What an optimal T2′ certificate looks like

Example 1: HC≡C···F···CH₂OH with F 3.51 Å from C2 and 1.37 Å from C5 (doublet), in the valence orbitals of 6-31G

The reacting complex HC≡C···F···CH₂OH, with F 3.51 Å from C2 and 1.37 Å from C5, in a straight line. Its nuclei are fixed at these points, in Å:
F −0.017 −0.371 0.641
C2 0.005 0.074 −2.84
C3 0.012 0.225 −4.024
H4 0.019 0.358 −5.066
C5 −0.026 −0.544 2
O 0.116 0.677 2.682
H7 0.828 −1.157 2.283
H8 −0.946 −1.065 2.287
H9 −0.625 1.25 2.457
We keep 29 electrons in 24 localized ROHF/6-31G valence orbitals of the doublet, freeze 10 core electrons and leave out everything beyond the span of the intrinsic atomic orbitals (built on a minimal ANO-RCC basis). Filled in Hartree–Fock: 1 = s(F), 2 = p(F), 3 = p′(F), 4 = σ(F–C5), 5 = σ(C2–C3), 6 = π(C2–C3), 7 = π′(C2–C3), 8 = σ(C3–H4), 9 = σ(C5–O), 10 = σ(C5–H7), 11 = σ(C5–H8), 12 = sp(O), 13 = p(O), 14 = σ(O–H9). Half filled: 15 = sp(C2). Empty: 16 = σ*(F–C5), 17 = σ*(C2–C3), 18 = π*(C2–C3), 19 = π*′(C2–C3), 20 = σ*(C3–H4), 21 = σ*(C5–O), 22 = σ*(C5–H7), 23 = σ*(C5–H8), 24 = σ*(O–H9).

H is the Hamiltonian in these orbitals, defined by its integrals rounded to doubles, and E₀ is its lowest doublet energy, in this finite basis and not the continuum. Energies are in millihartree, measured from the Hartree–Fock energy, rounded to −289.92896 hartree. Hartree–Fock means the solution that our iterations reach, which need not be the lowest. Bounds are proved, rounding errors included, and other numbers are only computed. The bounds are rounded outwards, and the windows between them come from the printed numbers. A solve can stop short of its optimum, usually by under 0.1 millihartree, so two solves of the same program can differ slightly.

A lower bound L comes from a semidefinite program that writes H − L as a sum of squares, plus terms that vanish at this electron number and spin. The P, Q and G conditions supply the squares O†O in which O is a sum of terms a_p a_q (P), of terms a†_p a†_q (Q), or of terms a†_p a_q and a constant (G). The T2′ condition supplies (C + u)†(C + u) + (C + v)(C + v)†, whose three-body parts cancel. Here C is a sum of cubic terms a†_p a_q a_r, and u and v are sums of single annihilators. We take the state with S_z = S, and use the terms of T2′ that change S_z by ½. The dual program minimizes the energy over one- and two-electron density matrices that give the vanishing terms a zero mean and no allowed square a negative one. No real state need have these relaxed density matrices. A square's mean is a quadratic form in its coefficients, so each condition says that this form's matrix has no negative eigenvalue. To write it, we normal-order the terms with respect to Hartree–Fock, and count distinct products of spin-orbital operators as orthonormal.

An upper bound comes from a trial state, for which we try two or more choices of orbitals and starting point, suggested by a rough solve with T2′, and keep the most promising. Apart from the bound, we compute the state's second-order perturbation correction, from a random sample of its terms if there are too many to sum. After the rough solve, each solve starts near the trial state's density matrices or from an earlier solution, so a relaxed value that hardly affects the lower bound can stay too close to the trial state's.

A selected-CI trial state of about 2 million determinants in localized orbitals gives E₀ ≤ −267.8, and second-order perturbation theory would lower its energy by 0.21. P, Q and G give E₀ ≥ −327.5, so the window between the bounds is 59.7 wide. Adding T2′ gives E₀ ≥ −270.0, a window of 2.2.

Where the energy is. The pair energy of two occupied orbitals is the mean of the terms of H that move an electron from each into the empty orbitals.
pair (a selection) | in the trial state | relaxed, with P, Q and G | relaxed, with T2′ too
4,4: σ(F–C5), σ(F–C5) | −16.0 | −18.2 | −16.0
5,7: σ(C2–C3), π′(C2–C3) | −11.4 | −13.2 | −11.5
6,7: π(C2–C3), π′(C2–C3) | −27.5 | −32.9 | −28.1
7,7: π′(C2–C3), π′(C2–C3) | −20.2 | −19.9 | −20.3
8,8: σ(C3–H4), σ(C3–H4) | −14.4 | −18.9 | −14.4
9,9: σ(C5–O), σ(C5–O) | −16.2 | −18.6 | −16.3
10,10: σ(C5–H7), σ(C5–H7) | −15.7 | −19.5 | −15.8
11,11: σ(C5–H8), σ(C5–H8) | −15.6 | −19.3 | −15.6
14,14: σ(O–H9), σ(O–H9) | −16.4 | −17.6 | −16.4

Where the slack is. The certificate isn't unique, since a conserved quantity such as N̂ times an annihilator can be moved between C and u and v. We move all of those out of C, which makes its coefficients traceless. A block's weight is the sum of its squared coefficients, its rank counts its orthogonal squares that weigh over 1 millihartree, and its slack is the mean of its squares in the trial state. The slacks add up to the window, apart from rounding. With T2′, the ranks can depend on how many squares our solver starts with, and need not be what the optimum requires. With P, Q and G alone:
block | rank | weight | slack
same-spin P | 16 | 1500 | 1.89
opposite-spin P | 27 | 2600 | 4.35
same-spin Q | 101 | 7500 | 2.61
opposite-spin Q | 130 | 13000 | 7.12
spin-conserving G | 152 | 27000 | 35.87
spin-flip G | 106 | 6500 | 7.77
With T2′:
block | rank | weight | slack
same-spin P | 0 | under 1 | 0.00
opposite-spin P | 4 | 580 | 0.03
same-spin Q | 31 | 3400 | 0.01
opposite-spin Q | 39 | 7800 | 0.05
spin-conserving G | 22 | 1600 | 0.52
spin-flip G | 20 | 280 | 0.01
T2′ | 55 | 26000 | 1.44

Dressed annihilators. The Hartree–Fock state is annihilated by a_s if s is empty and by a†_s if s is filled. So call a_s the leading term of s, in u if s is empty and in v if it is filled. Let Z be the Gram matrix of the T2′ squares' coefficients, and let W be its block on the leading terms. Column s of Z W⁻¹ defines a square τ_s with the coefficient 1 on the leading term of s and 0 on the other leading terms. Here W is nearly singular, so in forming the τ_s we don't count the leading term of 15↓. With no repulsion, W could be f − μ on the empty orbitals and μ − f on the filled ones, for the Fock matrix f and a Fermi level μ. The table compares them. It then gives, in thousandths, the trial state's mean of the leading term's square alone (n_s or 1 − n_s, for one spin), its mean of τ_s, and the mean of τ_s at the relaxed density matrices of P, Q and G, where a negative value is a violation. We start the solver with each W_ss near |f_ss − μ|. We stop it once the bound has settled, so a W_ss that hardly affects the bound can still be well off its optimal value.
orbital | f_ss | W_ss | leading term alone | τ_s | τ_s, relaxed
1↑ s(F) | −1232 | 841 | 1.4 | 0.01 | −0.3
1↓ s(F) | −1231 | 738 | 1.5 | 0.02 | −0.3
2↑ p(F) | −650 | 281 | 1.7 | 0.03 | 0.3
2↓ p(F) | −650 | 182 | 1.7 | 0.04 | 0.8
3↑ p′(F) | −648 | 281 | 1.0 | 0.03 | 0.3
3↓ p′(F) | −648 | 181 | 1.0 | 0.04 | 0.6
4↑ σ(F–C5) | −1115 | 728 | 11.0 | 0.04 | −1.6
4↓ σ(F–C5) | −1115 | 626 | 11.0 | 0.05 | −1.6
5↑ σ(C2–C3) | −1040 | 696 | 8.0 | 0.07 | −2.8
5↓ σ(C2–C3) | −994 | 536 | 10.5 | 0.10 | −2.9
6↑ π(C2–C3) | −428 | 180 | 38.7 | 0.27 | −1.2
6↓ π(C2–C3) | −401 | 33 | 47.8 | 0.10 | 13.5
7↑ π′(C2–C3) | −428 | 179 | 38.7 | 0.27 | −1.2
7↓ π′(C2–C3) | −401 | 33 | 47.8 | 0.10 | 13.4
8↑ σ(C3–H4) | −750 | 439 | 10.6 | 0.08 | −5.7
8↓ σ(C3–H4) | −745 | 334 | 11.1 | 0.11 | −6.8
9↑ σ(C5–O) | −970 | 607 | 12.7 | 0.07 | −3.0
9↓ σ(C5–O) | −970 | 503 | 12.7 | 0.09 | −2.7
10↑ σ(C5–H7) | −734 | 421 | 11.5 | 0.06 | −3.7
10↓ σ(C5–H7) | −734 | 315 | 11.5 | 0.07 | −3.3
11↑ σ(C5–H8) | −745 | 428 | 11.4 | 0.06 | −3.3
11↓ σ(C5–H8) | −745 | 321 | 11.4 | 0.07 | −3.0
12↑ sp(O) | −769 | 421 | 2.6 | 0.05 | −0.1
12↓ sp(O) | −769 | 313 | 2.6 | 0.07 | 0.5
13↑ p(O) | −537 | 184 | 2.7 | 0.09 | −0.1
13↓ p(O) | −537 | 76 | 2.7 | 0.14 | 1.8
14↑ σ(O–H9) | −993 | 628 | 10.8 | 0.04 | −1.4
14↓ σ(O–H9) | −993 | 518 | 10.8 | 0.05 | −1.4
15↑ sp(C2) | −590 | 226 | 22.3 | 0.18 | −1.4
15↓ sp(C2) | 76 | 13 | 25.5 | – | –
16↑ σ*(F–C5) | 455 | 317 | 15.2 | 0.11 | −8.4
16↓ σ*(F–C5) | 455 | 418 | 15.2 | 0.10 | −9.1
17↑ σ*(C2–C3) | 1180 | 1029 | 8.3 | 0.06 | −4.3
17↓ σ*(C2–C3) | 1223 | 1128 | 6.9 | 0.05 | −2.6
18↑ π*(C2–C3) | 281 | 208 | 49.8 | 0.29 | −6.7
18↓ π*(C2–C3) | 327 | 318 | 37.4 | 0.27 | −9.6
19↑ π*′(C2–C3) | 281 | 208 | 49.9 | 0.29 | −6.6
19↓ π*′(C2–C3) | 327 | 319 | 37.4 | 0.27 | −9.6
20↑ σ*(C3–H4) | 687 | 540 | 10.2 | 0.07 | −3.1
20↓ σ*(C3–H4) | 692 | 623 | 10.0 | 0.05 | −3.0
21↑ σ*(C5–O) | 511 | 366 | 15.8 | 0.10 | −7.4
21↓ σ*(C5–O) | 511 | 467 | 15.8 | 0.09 | −8.3
22↑ σ*(C5–H7) | 586 | 477 | 11.7 | 0.07 | −4.7
22↓ σ*(C5–H7) | 586 | 580 | 11.7 | 0.06 | −4.6
23↑ σ*(C5–H8) | 577 | 473 | 12.1 | 0.07 | −5.4
23↓ σ*(C5–H8) | 577 | 575 | 12.1 | 0.06 | −5.5
24↑ σ*(O–H9) | 532 | 385 | 12.1 | 0.07 | −2.1
24↓ σ*(O–H9) | 532 | 485 | 12.1 | 0.06 | −2.5

Off the diagonal, for spin up:
orbitals (a selection) | f_st | W_st
1,4 (occupied) | −418 | 362
12,14 (occupied) | −241 | 229
9,14 (occupied) | −227 | 196
9,12 (occupied) | −224 | 201
17,20 (empty) | 286 | 254
21,24 (empty) | 70 | 58
23,24 (empty) | −34 | −32
21,22 (empty) | 22 | 23

Double excitations. If the state has the amplitude t on the excitation i↑ j↓ → a↑ b↓, then to first order τ_a needs the term −t a†_b↓ a_j↓ a_i↑ and τ_i the term t a†_j↓ a_b↓ a_a↑, in order to vanish on it. First-order perturbation theory with the diagonal of f gives t = −(ai|bj)/Δ, where Δ = f_aa + f_bb − f_ii − f_jj. The trial state's counterpart is ⟨a†_a↑ a†_b↓ a_j↓ a_i↑⟩.
i,j → a,b (a selection) | (ai|bj) | Δ | first-order t | trial state | coefficient in τ_a | in τ_i
1,4 → 16,16: s(F), σ(F–C5) → σ*(F–C5), σ*(F–C5) | −13 | 3257 | 0.004 | 0.022 | −0.011 | 0.024
4,4 → 16,16: σ(F–C5), σ(F–C5) → σ*(F–C5), σ*(F–C5) | 179 | 3140 | −0.057 | −0.084 | 0.053 | −0.093
5,5 → 17,17: σ(C2–C3), σ(C2–C3) → σ*(C2–C3), σ*(C2–C3) | 123 | 4437 | −0.028 | −0.035 | 0.031 | −0.034
5,7 → 17,19: σ(C2–C3), π′(C2–C3) → σ*(C2–C3), π*′(C2–C3) | 99 | 2948 | −0.034 | −0.037 | 0.031 | −0.040
5,7 → 19,15: σ(C2–C3), π′(C2–C3) → π*′(C2–C3), sp(C2) | 21 | 1798 | −0.012 | −0.025 | 0.020 | −0.028
6,7 → 19,18: π(C2–C3), π′(C2–C3) → π*′(C2–C3), π*(C2–C3) | 14 | 1437 | −0.010 | −0.042 | 0.026 | −0.030
7,5 → 19,15: π′(C2–C3), σ(C2–C3) → π*′(C2–C3), sp(C2) | 47 | 1779 | −0.026 | −0.035 | 0.028 | −0.044
7,5 → 19,17: π′(C2–C3), σ(C2–C3) → π*′(C2–C3), σ*(C2–C3) | 99 | 2926 | −0.034 | −0.038 | 0.032 | −0.041
7,6 → 19,18: π′(C2–C3), π(C2–C3) → π*′(C2–C3), π*(C2–C3) | 113 | 1437 | −0.079 | −0.082 | 0.073 | −0.094
7,7 → 19,19: π′(C2–C3), π′(C2–C3) → π*′(C2–C3), π*′(C2–C3) | 142 | 1437 | −0.099 | −0.137 | 0.109 | −0.139
7,8 → 20,19: π′(C2–C3), σ(C3–H4) → σ*(C3–H4), π*′(C2–C3) | −19 | 2187 | 0.009 | 0.020 | −0.017 | 0.019
8,6 → 20,18: σ(C3–H4), π(C2–C3) → σ*(C3–H4), π*(C2–C3) | −37 | 2165 | 0.017 | 0.020 | −0.009 | 0.012
8,7 → 19,20: σ(C3–H4), π′(C2–C3) → π*′(C2–C3), σ*(C3–H4) | −19 | 2124 | 0.009 | 0.024 | −0.019 | 0.017
8,8 → 20,20: σ(C3–H4), σ(C3–H4) → σ*(C3–H4), σ*(C3–H4) | 158 | 2874 | −0.055 | −0.083 | 0.064 | −0.058
9,9 → 21,21: σ(C5–O), σ(C5–O) → σ*(C5–O), σ*(C5–O) | 182 | 2962 | −0.061 | −0.086 | 0.070 | −0.093
9,13 → 21,16: σ(C5–O), p(O) → σ*(C5–O), σ*(F–C5) | −42 | 2473 | 0.017 | 0.022 | −0.016 | 0.023
10,10 → 22,22: σ(C5–H7), σ(C5–H7) → σ*(C5–H7), σ*(C5–H7) | 160 | 2640 | −0.061 | −0.091 | 0.073 | −0.083
11,11 → 23,23: σ(C5–H8), σ(C5–H8) → σ*(C5–H8), σ*(C5–H8) | 160 | 2644 | −0.061 | −0.091 | 0.071 | −0.085
12,12 → 24,24: sp(O), sp(O) → σ*(O–H9), σ*(O–H9) | 38 | 2602 | −0.015 | −0.018 | 0.020 | −0.017
12,14 → 24,24: sp(O), σ(O–H9) → σ*(O–H9), σ*(O–H9) | −13 | 2826 | 0.005 | 0.019 | −0.020 | 0.021
14,9 → 24,21: σ(O–H9), σ(C5–O) → σ*(O–H9), σ*(C5–O) | −71 | 3006 | 0.024 | 0.027 | −0.023 | 0.028
14,14 → 24,24: σ(O–H9), σ(O–H9) → σ*(O–H9), σ*(O–H9) | 182 | 3050 | −0.060 | −0.089 | 0.078 | −0.089
15,7 → 19,15: sp(C2), π′(C2–C3) → π*′(C2–C3), sp(C2) | 30 | 1348 | −0.022 | −0.096 | 0.071 | −0.089

Other terms. These are the largest coefficients of a†_p↓ a_q↓ a_r↑ in some of the τ_s for spin up. Before each we give the integral (sr|pq), to which its product with a†_s contributes.

τ_15, led by sp(C2):
p,q,r | (sr|pq) | coefficient
15,15,15: sp(C2), sp(C2), sp(C2) | 666 | −0.29
5,15,15: σ(C2–C3), sp(C2), sp(C2) | 40 | −0.18
19,15,19: π*′(C2–C3), sp(C2), π*′(C2–C3) | 46 | −0.13
18,15,18: π*(C2–C3), sp(C2), π*(C2–C3) | 46 | −0.13
15,17,15: sp(C2), σ*(C2–C3), sp(C2) | −64 | 0.13
5,5,5: σ(C2–C3), σ(C2–C3), σ(C2–C3) | −86 | 0.12
7,19,15: π′(C2–C3), π*′(C2–C3), sp(C2) | 128 | −0.10
6,18,15: π(C2–C3), π*(C2–C3), sp(C2) | 128 | −0.10

τ_16, led by σ*(F–C5):
p,q,r | (sr|pq) | coefficient
4,4,16: σ(F–C5), σ(F–C5), σ*(F–C5) | 690 | 0.27
2,2,16: p(F), p(F), σ*(F–C5) | 559 | 0.25
3,3,16: p′(F), p′(F), σ*(F–C5) | 561 | 0.24
1,1,16: s(F), s(F), σ*(F–C5) | 521 | 0.18
15,15,16: sp(C2), sp(C2), σ*(F–C5) | 137 | −0.14
7,7,16: π′(C2–C3), π′(C2–C3), σ*(F–C5) | 108 | −0.14
6,6,16: π(C2–C3), π(C2–C3), σ*(F–C5) | 108 | −0.14
8,8,16: σ(C3–H4), σ(C3–H4), σ*(F–C5) | 86 | −0.14

How the squares rebuild H. The term a†_s↑ a†_p↓ a_q↓ a_r↑ has the coefficient (sr|pq) in H. The T2′ squares supply it through products of a cubic term with a single operator from u or v, which can carry any of the four indices, and through products of two cubic terms. Up to rounding, the parts in each row add up to the integral.
integral (a selection) | value | single s | single r | single p | single q | two cubic terms | P | Q and G
(1,2|1,2) | 142 | 24 | 3 | 24 | 2 | 4 | 0 | 85
(1,3|1,3) | 144 | 23 | 4 | 22 | 3 | 4 | 0 | 88
(5,7|17,19) | 57 | 17 | 8 | 13 | 14 | 5 | 0 | 0
(5,15|5,15) | 47 | 14 | −1 | 34 | −1 | −12 | 0 | 11
(5,15|6,18) | 47 | 18 | −3 | 0 | 15 | 3 | 0 | 13
(9,21|9,21) | 182 | 50 | 26 | 40 | 35 | −1 | 2 | 30
(14,24|14,24) | 182 | 49 | 29 | 38 | 40 | −4 | 1 | 28
(15,19|15,19) | 46 | 5 | 16 | 1 | 16 | 6 | 1 | 1
(17,19|17,19) | 47 | 21 | 5 | 18 | 2 | −3 | 4 | 0

Example 2: F···CH₃···NO with C 1.56 Å from F and 2.16 Å from N (doublet), in the valence orbitals of 6-31G

The definitions and methods carry over from above, with every symbol now referring to this example.

The reacting complex F···CH₃···NO, with C 1.56 Å from F and 2.16 Å from N, in a straight line. Its nuclei are fixed at these points, in Å:
C 0.174 0.711 0
H2 −0.866 0.42 0
H3 0.724 0.639 −0.927
H4 0.724 0.639 0.927
F −0.04 2.256 0
N 0.469 −1.429 0
O −0.568 −2.034 0
We keep 25 electrons in 19 localized ROHF/6-31G valence orbitals of the doublet, freeze 8 core electrons and leave out everything beyond the span of the intrinsic atomic orbitals (built on a minimal ANO-RCC basis). Filled in Hartree–Fock: 1 = σ(C–H2), 2 = σ(C–H3), 3 = σ(C–H4), 4 = σ(C–F), 5 = s(F), 6 = p(F), 7 = pz(F), 8 = s(N), 9 = σ(N–O), 10 = π(N–O), 11 = πz(N–O), 12 = sp(O). Half filled: 13 = π*(N–O). Empty: 14 = σ*(C–H2), 15 = σ*(C–H3), 16 = σ*(C–H4), 17 = σ*(C–F), 18 = πz*(N–O), 19 = σ*(N–O).

Energies are in millihartree, measured from the Hartree–Fock energy, rounded to −268.10869 hartree.

A selected-CI trial state of about 500,000 determinants in localized orbitals gives E₀ ≤ −225.1, and second-order perturbation theory would lower its energy by 0.10. P, Q and G give E₀ ≥ −271.2, so the window between the bounds is 46.1 wide. Adding T2′ gives E₀ ≥ −226.8, a window of 1.7.

Where the energy is.
pair (a selection) | in the trial state | relaxed, with P, Q and G | relaxed, with T2′ too
1,1: σ(C–H2), σ(C–H2) | −15.1 | −19.2 | −15.2
1,3: σ(C–H2), σ(C–H4) | −2.8 | −4.3 | −2.8
2,2: σ(C–H3), σ(C–H3) | −15.2 | −19.2 | −15.3
2,3: σ(C–H3), σ(C–H4) | −2.8 | −4.3 | −2.8
4,4: σ(C–F), σ(C–F) | −20.9 | −22.4 | −20.9
8,8: s(N), s(N) | −6.5 | −7.7 | −6.5
9,9: σ(N–O), σ(N–O) | −13.0 | −15.8 | −13.2
9,11: σ(N–O), πz(N–O) | −27.2 | −25.7 | −27.3

Where the slack is. With P, Q and G alone:
block | rank | weight | slack
same-spin P | 6 | 950 | 1.00
opposite-spin P | 17 | 1400 | 2.44
same-spin Q | 100 | 7000 | 2.04
opposite-spin Q | 132 | 16000 | 7.15
spin-conserving G | 136 | 18000 | 27.62
spin-flip G | 95 | 4700 | 5.81
With T2′:
block | rank | weight | slack
same-spin P | 0 | under 1 | 0.00
opposite-spin P | 3 | 360 | 0.01
same-spin Q | 36 | 4100 | 0.01
opposite-spin Q | 45 | 9300 | 0.06
spin-conserving G | 12 | 1100 | 0.27
spin-flip G | 10 | 50 | 0.00
T2′ | 42 | 19000 | 1.20

Dressed annihilators. Here W is nearly singular, so in forming the τ_s we don't count the leading terms of 13↑ and 18↑.
orbital | f_ss | W_ss | leading term alone | τ_s | τ_s, relaxed
1↑ σ(C–H2) | −743 | 343 | 11.3 | 0.08 | −3.9
1↓ σ(C–H2) | −739 | 278 | 11.4 | 0.10 | −4.7
2↑ σ(C–H3) | −739 | 341 | 11.4 | 0.09 | −4.6
2↓ σ(C–H3) | −736 | 279 | 11.4 | 0.11 | −5.5
3↑ σ(C–H4) | −739 | 341 | 11.4 | 0.09 | −4.6
3↓ σ(C–H4) | −736 | 279 | 11.4 | 0.11 | −5.5
4↑ σ(C–F) | −826 | 398 | 19.3 | 0.10 | −1.1
4↓ σ(C–F) | −819 | 330 | 21.1 | 0.14 | −2.9
5↑ s(F) | −1255 | 768 | 1.7 | 0.02 | 0.0
5↓ s(F) | −1253 | 715 | 2.1 | 0.02 | −0.3
6↑ p(F) | −562 | 123 | 0.3 | 0.05 | 0.5
6↓ p(F) | −562 | 73 | 0.3 | 0.07 | 0.7
7↑ pz(F) | −562 | 138 | 0.4 | 0.04 | 0.4
7↓ pz(F) | −562 | 79 | 0.4 | 0.06 | 0.6
8↑ s(N) | −922 | 383 | 8.1 | 0.12 | −3.6
8↓ s(N) | −825 | 266 | 8.0 | 0.20 | −5.3
9↑ σ(N–O) | −1386 | 848 | 12.9 | 0.10 | −1.3
9↓ σ(N–O) | −1362 | 778 | 12.5 | 0.10 | −1.2
10↑ π(N–O) | −783 | 257 | 1.8 | 0.13 | −4.0
10↓ π(N–O) | −639 | 112 | 31.2 | 0.54 | −3.2
11↑ πz(N–O) | −666 | 250 | 48.2 | 0.25 | −8.3
11↓ πz(N–O) | −652 | 156 | 43.3 | 0.32 | −3.5
12↑ sp(O) | −1055 | 526 | 2.8 | 0.08 | −0.5
12↓ sp(O) | −1017 | 450 | 3.0 | 0.11 | −1.1
13↑ π*(N–O) | −495 | 14 | 3.9 | – | –
13↓ π*(N–O) | 110 | 125 | 35.9 | 0.57 | −15.1
14↑ σ*(C–H2) | 592 | 560 | 11.3 | 0.06 | −4.4
14↓ σ*(C–H2) | 595 | 600 | 11.0 | 0.05 | −3.9
15↑ σ*(C–H3) | 591 | 556 | 11.2 | 0.06 | −3.9
15↓ σ*(C–H3) | 593 | 600 | 11.0 | 0.05 | −3.7
16↑ σ*(C–H4) | 591 | 556 | 11.2 | 0.06 | −3.9
16↓ σ*(C–H4) | 593 | 600 | 11.0 | 0.05 | −3.7
17↑ σ*(C–F) | 337 | 299 | 24.3 | 0.23 | −10.4
17↓ σ*(C–F) | 350 | 336 | 23.8 | 0.14 | −8.2
18↑ πz*(N–O) | 54 | 1 | 56.3 | – | –
18↓ πz*(N–O) | 79 | 120 | 46.7 | 0.50 | −16.8
19↑ σ*(N–O) | 613 | 475 | 19.2 | 0.15 | −6.6
19↓ σ*(N–O) | 650 | 580 | 16.7 | 0.11 | −5.0

Off the diagonal, for spin up:
orbitals (a selection) | f_st | W_st
4,5 (occupied) | −373 | 292
9,12 (occupied) | −326 | 285
8,9 (occupied) | −249 | 216
1,2 (occupied) | −109 | 96
15,16 (empty) | −43 | −35
14,15 (empty) | −43 | −35
14,17 (empty) | 32 | 30
15,17 (empty) | 30 | 29

Double excitations.
i,j → a,b (a selection) | (ai|bj) | Δ | first-order t | trial state | coefficient in τ_a | in τ_i
1,1 → 14,14: σ(C–H2), σ(C–H2) → σ*(C–H2), σ*(C–H2) | 159 | 2669 | −0.060 | −0.089 | 0.076 | −0.077
2,2 → 15,15: σ(C–H3), σ(C–H3) → σ*(C–H3), σ*(C–H3) | 159 | 2659 | −0.060 | −0.090 | 0.077 | −0.073
4,4 → 17,17: σ(C–F), σ(C–F) → σ*(C–F), σ*(C–F) | 173 | 2332 | −0.074 | −0.118 | 0.083 | −0.127
4,5 → 17,17: σ(C–F), s(F) → σ*(C–F), σ*(C–F) | −8 | 2766 | 0.003 | 0.028 | −0.021 | 0.002
5,4 → 17,17: s(F), σ(C–F) → σ*(C–F), σ*(C–F) | −8 | 2761 | 0.003 | 0.027 | −0.018 | 0.024
8,8 → 18,18: s(N), s(N) → πz*(N–O), πz*(N–O) | 85 | 1880 | −0.045 | −0.061 | – | −0.077
8,8 → 19,19: s(N), s(N) → σ*(N–O), σ*(N–O) | 53 | 3010 | −0.018 | −0.023 | 0.030 | −0.031
8,10 → 19,13: s(N), π(N–O) → σ*(N–O), π*(N–O) | −26 | 2284 | 0.011 | 0.024 | −0.037 | 0.039
9,9 → 19,19: σ(N–O), σ(N–O) → σ*(N–O), σ*(N–O) | 204 | 4011 | −0.051 | −0.062 | 0.056 | −0.083
9,10 → 19,13: σ(N–O), π(N–O) → σ*(N–O), π*(N–O) | 132 | 2748 | −0.048 | −0.056 | 0.051 | −0.080
9,11 → 19,18: σ(N–O), πz(N–O) → σ*(N–O), πz*(N–O) | 151 | 2730 | −0.055 | −0.055 | 0.060 | −0.091
10,11 → 18,13: π(N–O), πz(N–O) → πz*(N–O), π*(N–O) | 15 | 1599 | −0.009 | −0.027 | – | −0.029
11,9 → 18,19: πz(N–O), σ(N–O) → πz*(N–O), σ*(N–O) | 151 | 2732 | −0.055 | −0.057 | – | −0.061
11,10 → 18,13: πz(N–O), π(N–O) → πz*(N–O), π*(N–O) | 134 | 1469 | −0.091 | −0.103 | – | −0.113
11,11 → 18,18: πz(N–O), πz(N–O) → πz*(N–O), πz*(N–O) | 185 | 1451 | −0.127 | −0.155 | – | −0.158
12,10 → 19,13: sp(O), π(N–O) → σ*(N–O), π*(N–O) | −27 | 2417 | 0.011 | 0.020 | −0.019 | 0.044
12,12 → 18,18: sp(O), sp(O) → πz*(N–O), πz*(N–O) | 56 | 2205 | −0.025 | −0.024 | – | −0.035
13,11 → 18,13: π*(N–O), πz(N–O) → πz*(N–O), π*(N–O) | 8 | 1311 | −0.006 | −0.037 | – | –

Other terms.

τ_1, led by σ(C–H2):
p,q,r | (sr|pq) | coefficient
14,14,1: σ*(C–H2), σ*(C–H2), σ(C–H2) | 643 | −0.18
1,1,1: σ(C–H2), σ(C–H2), σ(C–H2) | 702 | −0.15
19,19,1: σ*(N–O), σ*(N–O), σ(C–H2) | 226 | 0.08
1,14,14: σ(C–H2), σ*(C–H2), σ*(C–H2) | 159 | −0.08
11,11,1: πz(N–O), πz(N–O), σ(C–H2) | 216 | 0.08
8,8,1: s(N), s(N), σ(C–H2) | 244 | 0.07
9,9,1: σ(N–O), σ(N–O), σ(C–H2) | 228 | 0.07
18,18,1: πz*(N–O), πz*(N–O), σ(C–H2) | 226 | 0.07

τ_4, led by σ(C–F):
p,q,r | (sr|pq) | coefficient
5,4,4: s(F), σ(C–F), σ(C–F) | 77 | −0.23
4,4,4: σ(C–F), σ(C–F), σ(C–F) | 803 | −0.19
14,14,17: σ*(C–H2), σ*(C–H2), σ*(C–F) | 85 | −0.13
1,1,17: σ(C–H2), σ(C–H2), σ*(C–F) | 89 | −0.13
2,2,17: σ(C–H3), σ(C–H3), σ*(C–F) | 89 | −0.13
3,3,17: σ(C–H4), σ(C–H4), σ*(C–F) | 89 | −0.13
5,5,4: s(F), s(F), σ(C–F) | 671 | −0.13
16,16,17: σ*(C–H4), σ*(C–H4), σ*(C–F) | 85 | −0.13

τ_17, led by σ*(C–F):
p,q,r | (sr|pq) | coefficient
4,4,17: σ(C–F), σ(C–F), σ*(C–F) | 609 | 0.30
6,6,17: p(F), p(F), σ*(C–F) | 506 | 0.27
7,7,17: pz(F), pz(F), σ*(C–F) | 506 | 0.27
5,5,17: s(F), s(F), σ*(C–F) | 483 | 0.25
11,11,17: πz(N–O), πz(N–O), σ*(C–F) | 189 | −0.25
9,9,17: σ(N–O), σ(N–O), σ*(C–F) | 201 | −0.25
19,19,17: σ*(N–O), σ*(N–O), σ*(C–F) | 205 | −0.24
18,18,17: πz*(N–O), πz*(N–O), σ*(C–F) | 208 | −0.24

τ_19, led by σ*(N–O):
p,q,r | (sr|pq) | coefficient
9,9,19: σ(N–O), σ(N–O), σ*(N–O) | 799 | 0.13
8,8,8: s(N), s(N), s(N) | −71 | −0.10
11,18,8: πz(N–O), πz*(N–O), s(N) | −31 | −0.08
19,19,19: σ*(N–O), σ*(N–O), σ*(N–O) | 764 | 0.08
10,13,8: π(N–O), π*(N–O), s(N) | −26 | −0.08
12,12,8: sp(O), sp(O), s(N) | 61 | 0.07
8,8,9: s(N), s(N), σ(N–O) | 132 | 0.07
11,18,9: πz(N–O), πz*(N–O), σ(N–O) | 151 | 0.07

How the squares rebuild H.
integral (a selection) | value | single s | single r | single p | single q | two cubic terms | P | Q and G
(5,6|5,6) | 156 | 19 | 5 | 28 | 4 | 0 | 0 | 100
(8,13|8,13) | 96 | 29 | 0 | 18 | 8 | 2 | 0 | 39
(9,19|9,19) | 204 | 56 | 27 | 48 | 31 | −4 | 0 | 45
(9,19|10,13) | 132 | 49 | 24 | 6 | 8 | 14 | 0 | 31
(10,12|10,12) | 94 | −1 | −4 | 0 | −14 | −1 | 0 | 115
(10,12|13,12) | −58 | 0 | −23 | −7 | −17 | −4 | 0 | −8
(10,13|10,13) | 144 | 37 | 0 | 12 | 17 | 40 | 0 | 38
(10,13|11,18) | 134 | 27 | 0 | 16 | 11 | 56 | 0 | 24
(11,18|11,18) | 185 | 41 | 0 | 28 | 20 | 71 | 0 | 25